An off-centre donor in a parabolic well and a parallel magnetic field

The confinement has ω_x = 0.5, and B = 1 lies along z. In effective atomic units and without spin, H = ½(p + A)² + 0.125(x − 0.5)² − 1/r, with A = (0, x, 0). Enclose E, the second level with even parity under z → −z, in the 3D continuum.

Bounds, including intermediate ones, are rounded outwards (lower ones down, upper ones up). Gaps and percentages come from the printed numbers.

Expanded, H = H₀ − 1/r with H₀ = ½p² + 0.625x² − 0.125x + x p_y + 0.03125. Its normal modes have Ω⁴ − 1.25Ω² = 0, or Ω = 0 and 1.118, and motion along z is free. So its spectrum in the sector starts at E₀ ≈ 0.5590.

Giving 0.08p² to the attraction puts its level n = 2 at −0.125/0.16. Then H₀ − 0.08p² has Ω⁴ − 1.05Ω² = 0, or Ω = 0 and 1.0247; and a classical minimum of −0.1, so it's at least 0.4123. Together, E ≥ −0.3690.

To prove E ≥ ε, show that H − ε has at most one negative eigenvalue. For a share t of the kinetic energy, write H − ε = [t(p² + λ²)/2 − 1/r] + W. The bracket is diagonal in the Sturmians, which are Coulomb functions with the common exponent λ and ⟨1/r⟩ = 1. Its entries are tλn − 1, with n = radial nodes + ℓ + 1, so only the first few are negative. If W ≥ 0, then W ≥ WP(PWP)⁻¹PW for any projector P (Aronszajn), and with P on a few Sturmians that leaves a finite matrix.

Now P takes all Sturmians with n ≤ N. The upper bound is Rayleigh–Ritz's in the same shells, with its own λ, and both are checked in interval arithmetic.
N | functions | λ | t | lower | upper | gap/binding | seconds, given λ
2 | 4 | 2.5 | 0.153 | −0.05 | 0.58 | 1.7 | 0.03
3 | 10 | 2.5 | 0.133 | 0.04 | 0.47 | 1.2 | 0.03
5 | 35 | 2.5 | 0.117 | 0.118 | 0.266 | 0.40 | 0.04
7 | 84 | 2.5 | 0.11 | 0.153 | 0.215 | 0.17 | 0.06
10 | 220 | 2.5 | 0.103 | 0.179 | 0.1941 | 0.041 | 0.4
14 | 560 | 3 | 0.074 | 0.1884 | 0.1910 | 0.0071 | 2
With E₀ ≈ 0.55902, the binding energy obeys 0.3680 ≤ E₀ − E ≤ 0.3707, and relative gaps use its lower end. The earlier lower bound falls short of the best upper one by 152% (shared kinetic energy).

Keeping only the lowest angular momenta, at N = 10 and the same λ, with t searched afresh:
max ℓ | its weight in ψ at N = 14 (uncertified) | lower | upper
0 | 0.0392 | none found | 1.477
1 | 0.7036 | 0.04 | 0.41
2 | 0.0911 | 0.06 | 0.39
3 | 0.1213 | 0.129 | 0.249
4 | 0.0174 | 0.131 | 0.240

The best Ritz function's moments (uncertified) are ⟨1/r⟩ ≈ 0.548, ⟨x²⟩ ≈ 1.04, ⟨y²⟩ ≈ 2.60, ⟨z²⟩ ≈ 1.96, ⟨x⟩ ≈ 0.416 and ⟨L_z⟩ ≈ −0.538.

Other levels, bounded the same way:
sector | level | lower | upper | level − E ≥ | ≤
even in z | 1 | −0.24881 | −0.24864 | −0.43981 | −0.43704

Varying a factor on the confining frequencies:
factor | E₀ | binding at least | at most
0.7 | 0.5297 | 0.4004 | 0.4062
1 | 0.5590 | 0.3680 | 0.3707
1.4 | 0.6103 | 0.327 | 0.339